Closed-form bounds for a C₂₃H₁₇ radical with four hexagons in the Hubbard model

The molecule is C₂₃H₁₇, with the SMILES [CH](c1ccccc1)c1c(-c2ccccc2)ccc2ccccc12. Its 23 carbons, numbered in that order, have one π orbital each, and the 26 bonds are 1–2–…–7, 8–9–…–15, 16–17–…–23, 1–8, 2–7, 8–23, 9–16, 10–15 and 18–23. The Hamiltonian is H = −t Σ hᵢⱼ + U Σ nᵢ↑nᵢ↓, where hᵢⱼ = Σσ (c†ᵢσ cⱼσ + h.c.) hops along a bond. Here t = 1 and U = 8, so energies are in units of t.

We bracket E₀, the lowest energy of this finite lattice model with 23 π electrons, from the bond graph and its spectrum. Working figures are rounded, while bounds come from interval arithmetic.

Bounds are rounded outwards (lower ones down, upper ones up), and working figures to the nearest. Gaps and percentages come from the printed bounds.

The graph is bipartite, with the 12 atoms 1, 3, 5, 7, 9, 11, 13, 15, 17, 19, 21 and 23 on one sublattice and 11 on the other, so by Lieb's theorem the ground state has spin 1/2. Its adjacency matrix A has one zero eigenvalue, and the others are ±x, where y = x² solves y¹¹ − 26y¹⁰ + 290y⁹ − … − 476 = 0. So x = 2.459, 2.117, 2.101, 1.702, 1.467, 1.259, 1.136, 1 (twice), 0.812 and 0.688. Dropping the repulsion gives E₀ ≥ −2Σx ≥ −31.482.

At half filling the repulsion equals 4Σ(nᵢ − 1)². Shared equally among each atom's bonds, it leaves 26 dimers, whose lowest states are singlets at w/2 − √(w²/4 + 4), with w the mean of 8/degree over the two ends.

degrees | bonds | w | energy ≥
2 and 2 | 12 | 4 | −0.8285
2 and 3 | 10 | 10/3 | −0.9368
3 and 3 | 4 | 8/3 | −1.0704

These add up to −23.5916. Give each atom all of its repulsion and half of each hop. Its d neighbours act as one orbital with hopping √d/2, so that star's lowest energy is 2 − √(4 + d). With 17 of degree 2 and six of degree 3, E₀ ≥ −17×0.4495 − 6×0.6458 = −11.5163.

Langer and Mattis's bound splits H − 46 by spin, into two copies of Tσ + 2Σsᵢ(nᵢσ − ½), where Tσ is one spin's hopping and sᵢ = 2nᵢ,−σ − 1 = ±1 is conserved. With s the diagonal matrix of those signs, each is at least −½tr√(A² + 4 − 2(As + sA)). Changing sign on one sublattice reverses only the last term, so by concavity it can be dropped:
E₀ ≥ 46 − tr√(A² + 4) ≈ 46 − 2(3.170 + 2.912 + 2.901 + 2.626 + 2.480 + 2.363 + 2.300 + 2×2.236 + 2.159 + 2.115) − 2 = −10.996, and the certified bound is E₀ ≥ −10.997.

For upper bounds, let the two spins fill the negative levels of −A with opposite staggered potentials ±Δ. At Δ = 3.7, with ω = √(x² + Δ²), each eigenvalue ±x contributes −x²/ω to the hopping energy and Δ/ω to the total staggered moment.

x | eigenvalues | ω | x²/ω | Δ/ω
2.459 | 2 | 4.443 | 1.361 | 0.833
2.117 | 2 | 4.263 | 1.051 | 0.868
2.101 | 2 | 4.255 | 1.037 | 0.870
1.702 | 2 | 4.073 | 0.711 | 0.908
1.467 | 2 | 3.980 | 0.541 | 0.930
1.259 | 2 | 3.908 | 0.406 | 0.947
1.136 | 2 | 3.870 | 0.333 | 0.956
1.000 | 4 | 3.833 | 0.261 | 0.965
0.812 | 2 | 3.788 | 0.174 | 0.977
0.688 | 2 | 3.763 | 0.126 | 0.983
0.000 | 1 | 3.700 | 0.000 | 1.000

The hopping energy is −12.524, and the moment per atom is m = 0.9306. Each atom's double occupancy is (1 − mᵢ²)/4, and uneven moments only lower the total, so this spin-density wave's repulsion is at most 46(1 − m²) ≈ 6.163, and E₀ ≤ −6.360. A self-consistent unrestricted determinant reaches −6.367, with |n↑ − n↓| = 0.94 (1, 3, 4, 5, 6, 7, 11, 12, 13, 14, 15, 16, 17, 19, 20, 21, 22) and 0.91 (2, 8, 9, 10, 18, 23) on the atoms in brackets.

A product of singlets puts the six-electron ground state on the hexagons {2, 3, 4, 5, 6, 7}, {8, 9, 16, 17, 18, 23} and {10, 11, 12, 13, 14, 15} (at most −2.0481 each) and the two-electron one on 19–20 and 21–22 (4 − √20 = −0.4721 each), and leaves one electron on atom 1. The other six bonds average to zero, so E₀ ≤ −7.088.

With the product of singlets, −10.997 ≤ E₀ ≤ −7.088, a gap of 55% of that state's binding energy from separate atoms. The ground state is also a trial state at any other U′, with energy E₀ + (U′ − 8)D, where D = Σ⟨nᵢ↑nᵢ↓⟩. Langer and Mattis's bound is −18.211 at U′ = 3.5 and −4.404 at U′ = 23, so (−4.404 + 7.088)/15 ≤ D ≤ (−7.088 + 18.211)/4.5. The mean double occupancy D/23 therefore lies between 0.007 and 0.108.